Bounds on the charge gap of 9H-purine in the Hubbard model

The molecule is C₅H₄N₄, with the SMILES c1ncc2nc[nH]c2n1. Its nine heavy atoms, numbered in that order, have one π orbital each, and the 10 bonds are 1–2–…–9, 1–9 and 4–8. The Hamiltonian is H = −t Σ hᵢⱼ + Σ εᵢnᵢ + U Σ nᵢ↑nᵢ↓, where hᵢⱼ = Σσ (c†ᵢσ cⱼσ + h.c.) hops along a bond. Here t = 1 and U = 4, so energies are in units of t. The site energy εᵢ is −0.5 on nitrogens 2, 5 and 9, −3.5 on nitrogen 7, and 0 elsewhere.

E(N) is the lowest energy of this finite lattice model with N π electrons and any spin. We bound Δ = E(11) + E(9) − 2E(10), the model's ionization energy less its electron affinity.

Bounds are rounded outwards (lower ones down, upper ones up). Differences and percentages come from the printed numbers.

The Hückel levels are −4.0660, −2.1995, −1.6402, −1.2080, −0.7492, 0.6887, 0.9232, 1.2329 and 2.0181, so 10 free electrons close a shell below a gap of 1.4379. Atom by atom, the frontier orbitals are (0.39, 0.11, −0.36, −0.38, 0.42, 0.49, −0.05, −0.34, 0.18) at −0.7492 and (0.35, 0.15, −0.53, 0.21, 0.27, −0.53, 0.10, 0.12, −0.39) at 0.6887.

energy | N = 9 | N = 10 | N = 11 | second difference
free electrons | −18.9766 | −19.7258 | −19.0371 | 1.4379
least interaction energy | 0 | 4 | 8 | 0
best determinant found (upper bounds) | −10.081 | −8.893 | −5.788 | 1.917
Lanczos vector (upper bounds) | −11.199 | −10.031 | −6.993 | 1.870

The Lanczos vectors have spins 1/2, 0 and 1/2. To prove Δ > 0, lower bounds on E(9) and E(11) must add up to more than 2×(−10.031) = −20.062. For each N we minimize ⟨H⟩ over moments for which ⟨A†B⟩ is a positive semidefinite matrix and ⟨A†(Σnᵢ − N)⟩ = 0, and verify the dual solution in interval arithmetic. For N = 9 and 11 every multiplet has a member with total Sᶻ = ½, so that is fixed too. Rung 0 draws A and B from 1, cᵢσ, nᵢ, nᵢ↑nᵢ↓, cᵢ↑cᵢ↓ and the spins Sᵢ, and each later rung adds a family, all together with adjoints, spin-rotated images and i ↔ j.

rung | added | most moments | seconds | E(9) ≥ | E(10) ≥ | E(11) ≥ | Δ ≥ | Δ ≤
0 | – | 495 | 0.9 | −16.838 | −15.566 | −11.021 | −7.797 | 12.940
1 | nᵢ↓cᵢ↑ on the 9 atoms | 711 | 1.4 | −12.187 | −10.724 | −7.944 | −0.069 | 3.256
2 | Sᶻᵢcⱼ↑ + S⁻ᵢcⱼ↓ on the 10 bonds | 1644 | 9.3 | −11.703 | −10.346 | −7.420 | 0.939 | 2.500
3 | Sᶻᵢcₖ↑ + S⁻ᵢcₖ↓ on the 13 pairs i, k two bonds apart | 3859 | 76 | −11.556 | −10.225 | −7.336 | 1.170 | 2.258

Rung 2 is the first to prove Δ > 0. By the last, 10 electrons are favoured over both 9 and 11 for every chemical potential between −10.031 + 11.556 = 1.525 and −7.336 + 10.031 = 2.695. The last brackets on the three energies are 0.357, 0.194 and 0.343 wide, which makes that on Δ 1.088 wide, or 58% of the trial states' |Δ|.

Rung 2 gives these bounds when it is told less about the sector.

rung 2 with | E(9) ≥ | E(10) ≥ | E(11) ≥ | Δ ≥ | Δ ≤
no condition on Sᶻ | −11.771 | −10.346 | −7.472 | 0.819 | 2.500
only ⟨Σnᵢ⟩ = N | −11.771 | −10.346 | −7.472 | 0.819 | 2.500

These are some of the last rung's uncertified moments, with the trial states' in brackets.

moment | N = 9 | N = 10 | N = 11
⟨n₁⟩ | 0.913 (0.920) | 0.985 (0.978) | 1.111 (1.118)
⟨n₂⟩ | 0.995 (1.028) | 1.064 (1.060) | 1.191 (1.167)
⟨n₃⟩ | 0.913 (0.930) | 0.990 (0.985) | 1.124 (1.145)
⟨n₄⟩ | 0.918 (0.927) | 1.016 (1.018) | 1.128 (1.130)
⟨n₅⟩ | 0.990 (0.973) | 1.097 (1.100) | 1.202 (1.206)
⟨n₆⟩ | 0.856 (0.784) | 0.998 (0.999) | 1.092 (1.089)
⟨n₇⟩ | 1.556 (1.551) | 1.782 (1.796) | 1.839 (1.827)
Σ⟨nᵢ↑nᵢ↓⟩ | 1.243 (1.323) | 1.832 (1.883) | 2.517 (2.608)